A sum of squares for a compass model on an infinite decorated chain of four sites per cell

Each site has a spin ½ with Pauli matrices X, Y, Z, and a string is a product of these. H is the sum of h over all shifts of the site numbers by multiples of 4. Enclose the ground-state energy per cell, e₀, for
  (a) h = 2Y₁Y₂ + 2X₁X₃ + 2Z₂Z₄ + Z₃Z₄ + 2X₄X₆ + Y₄Y₈
  (b) h = −3Z₁Z₂ + 3X₁X₃ + 3X₂X₄ + 3Z₃Z₄ − 2X₄X₆ − 2Y₄Y₈

Bounds are rounded outwards (lower ones down, upper ones up). Unless stated otherwise, percentages come from the rounded numbers as printed.

(a) Giving each term its own lowest eigenvalue, e₀ ≥ −10. The aim is to write the energy as a constant plus squares A†A, whose means cannot be negative. H is unchanged by shifts. Average the ground state over them, and write ≃ between operators that then have equal means. In A†A, two strings with real coefficients leave a cross term only if they commute, and a relative factor i reverses that. Take
  A₁ = 12 + 3X₄X₆ + 6Y₅Y₆ + 6X₅X₇ + 3Z₆Z₈ − Z₆Z₇
    A₁² = 235 + 72X₄X₆ + 144Y₅Y₆ + 144X₅X₇ + 72Z₆Z₈ − 24Z₆Z₇ + 36X₄X₅X₆X₇ + 36X₅Z₆X₇Z₈ − 6Z₇Z₈ ≃ 235 + 72X₄X₆ + 144Y₁Y₂ + 144X₁X₃ + 72Z₂Z₄ − 24Z₂Z₃ + 36X₄X₅X₆X₇ + 36X₁Z₂X₃Z₄ − 6Z₃Z₄
  A₂ = 2 − 2X₁X₃ + 9Z₂Z₄ + 4iZ₂Y₄X₆ − 2iZ₂X₄Y₈ + 3Z₂Z₃
    A₂†A₂ = 118 − 8X₁X₃ + 36Z₂Z₄ + 12Z₂Z₃ − 36X₁Z₂X₃Z₄ + 72X₄X₆ + 36Y₄Y₈ + 54Z₃Z₄
  A₃ = 6X₄X₆ − 3X₅X₇ − 3iZ₂Y₄X₆ − 2iZ₃Y₄X₆ + 3iZ₄X₆Y₈
    A₃†A₃ = 67 − 36X₄X₅X₆X₇ + 36Z₂Z₄ + 24Z₃Z₄ + 36Y₄Y₈ + 12Z₂Z₃
Let W = A₁² + A₂†A₂ + A₃†A₃, and compare it with the energy term by term:
operator | coefficient in W | in 72h
Y₁Y₂ | 144 | 144
X₁X₃ | 144 − 8 = 136 | 144
Z₂Z₄ | 72 + 36 + 36 = 144 | 144
Z₃Z₄ | −6 + 54 + 24 = 72 | 72
X₄X₆ | 72 + 72 = 144 | 144
Y₄Y₈ | 36 + 36 = 72 | 72
Z₂Z₃ | −24 + 12 + 12 = 0 | 0
X₄X₅X₆X₇ | 36 − 36 = 0 | 0
X₁Z₂X₃Z₄ | 36 − 36 = 0 | 0
1 | 235 + 118 + 67 = 420 | 0
So 72h ≃ W − 420 + 8X₁X₃. As ⟨W⟩ ≥ 0 and no string's mean exceeds 1 in size, e₀ ≥ (−420 − 8)/72 = −107/18 ≥ −5.9445.

For an upper bound, take these blocks side by side (unnormalized, with Z = 1 on ↑), repeated every four sites:
  2|↑⟩ + 3|↓⟩ on site 3, with ⟨X₃⟩ = 12/13, ⟨Z₃⟩ = −5/13
  |↑↑↑⟩ − 4|↑↑↓⟩ + |↑↓↑⟩ + 4|↑↓↓⟩ + |↓↑↑⟩ − |↓↓↑⟩ on sites 4, 5 and 6, with ⟨Y₄⟩ = 0, ⟨Z₄⟩ = 8/9, ⟨X₅⟩ = −8/9, ⟨Z₆⟩ = −7/9, ⟨X₄X₆⟩ = ⟨Y₅Y₆⟩ = −4/9
A term's mean is the product of its parts' means in the blocks. This gives ⟨h⟩ = 2·(−4/9) + 2·(−8/9)·(12/13) + 2·(−7/9)·(8/9) + (−5/13)·(8/9) + 2·(−4/9) = −5416/1053 ≤ −5.1433.

Hence −5.9445 ≤ e₀ ≤ −5.1433, a gap of 16% of the trial energy's depth below the spectrum's mean (at 0). A ring of 12 sites gives −5.392 (uncertified). Of the unrounded lower bound's slack in that ring, in shares rounded to add up, the squares in turn hold 14%, 47%, 35%, and the leftover terms 4%.

(b) Term by term, e₀ ≥ −16. Average as before. Take
  A₁ = 6 + 3X₂X₄ + 3Z₃Z₄ − 2X₄X₆ − 2Y₄Y₈
    A₁² = 62 + 36X₂X₄ + 36Z₃Z₄ − 24X₄X₆ − 24Y₄Y₈ − 12X₂X₆
  A₂ = X₁X₃ − X₂X₆
    A₂² = 2 − 2X₁X₂X₃X₆
  A₃ = 5 − 3Z₁Z₂ + 3X₁X₃ + X₂X₆
    A₃² = 44 − 30Z₁Z₂ + 30X₁X₃ + 10X₂X₆ + 6X₁X₂X₃X₆
Let W = 5A₁² + 18A₂² + 6A₃²:
operator | in W | in 60h
Z₁Z₂ | 6·(−30) = −180 | −180
X₁X₃ | 6·30 = 180 | 180
X₂X₄ | 5·36 = 180 | 180
Z₃Z₄ | 5·36 = 180 | 180
X₄X₆ | 5·(−24) = −120 | −120
Y₄Y₈ | 5·(−24) = −120 | −120
X₂X₆ | 5·(−12) + 6·10 = 0 | 0
X₁X₂X₃X₆ | 18·(−2) + 6·6 = 0 | 0
1 | 5·62 + 18·2 + 6·44 = 610 | 0
So 60h ≃ W − 610. As ⟨W⟩ ≥ 0, e₀ ≥ −61/6 ≥ −10.1667.

For an upper bound, start from the uniform mixture with X₁X₃ = X₂X₄ = −1, X₄X₆ = 1, repeated every four sites. With c = cos θ and s = sin θ, U = exp(iθG/2) has U†PU = cP + i·sPG if P anticommutes with G. Apply U, with all its repeats, in turn for
  G = Z₁Y₂X₄, c₁ = 12/13, s₁ = −5/13
  G = X₁Y₃Z₄, c₂ = 24/25, s₂ = 7/25
Only products of the fixed strings have nonzero means in the starting state, so ⟨Z₁Z₂⟩ = −s₁c₂ = 24/65, ⟨X₁X₃⟩ = ⟨X₂X₄⟩ = −c₁c₂ = −288/325, ⟨Z₃Z₄⟩ = −c₁s₂ = −84/325, ⟨X₄X₆⟩ = c₁c₂ = 288/325, ⟨Y₄Y₈⟩ = 0. This gives ⟨h⟩ = −3·(24/65) + 3·(−288/325) + 3·(−288/325) + 3·(−84/325) − 2·(288/325) = −2916/325 ≤ −8.9723.

Hence −10.1667 ≤ e₀ ≤ −8.9723, a gap of 13% of the trial energy's depth below the spectrum's mean (at 0). A ring of 12 sites gives −9.148. The squares hold 38%, 40%, 22%.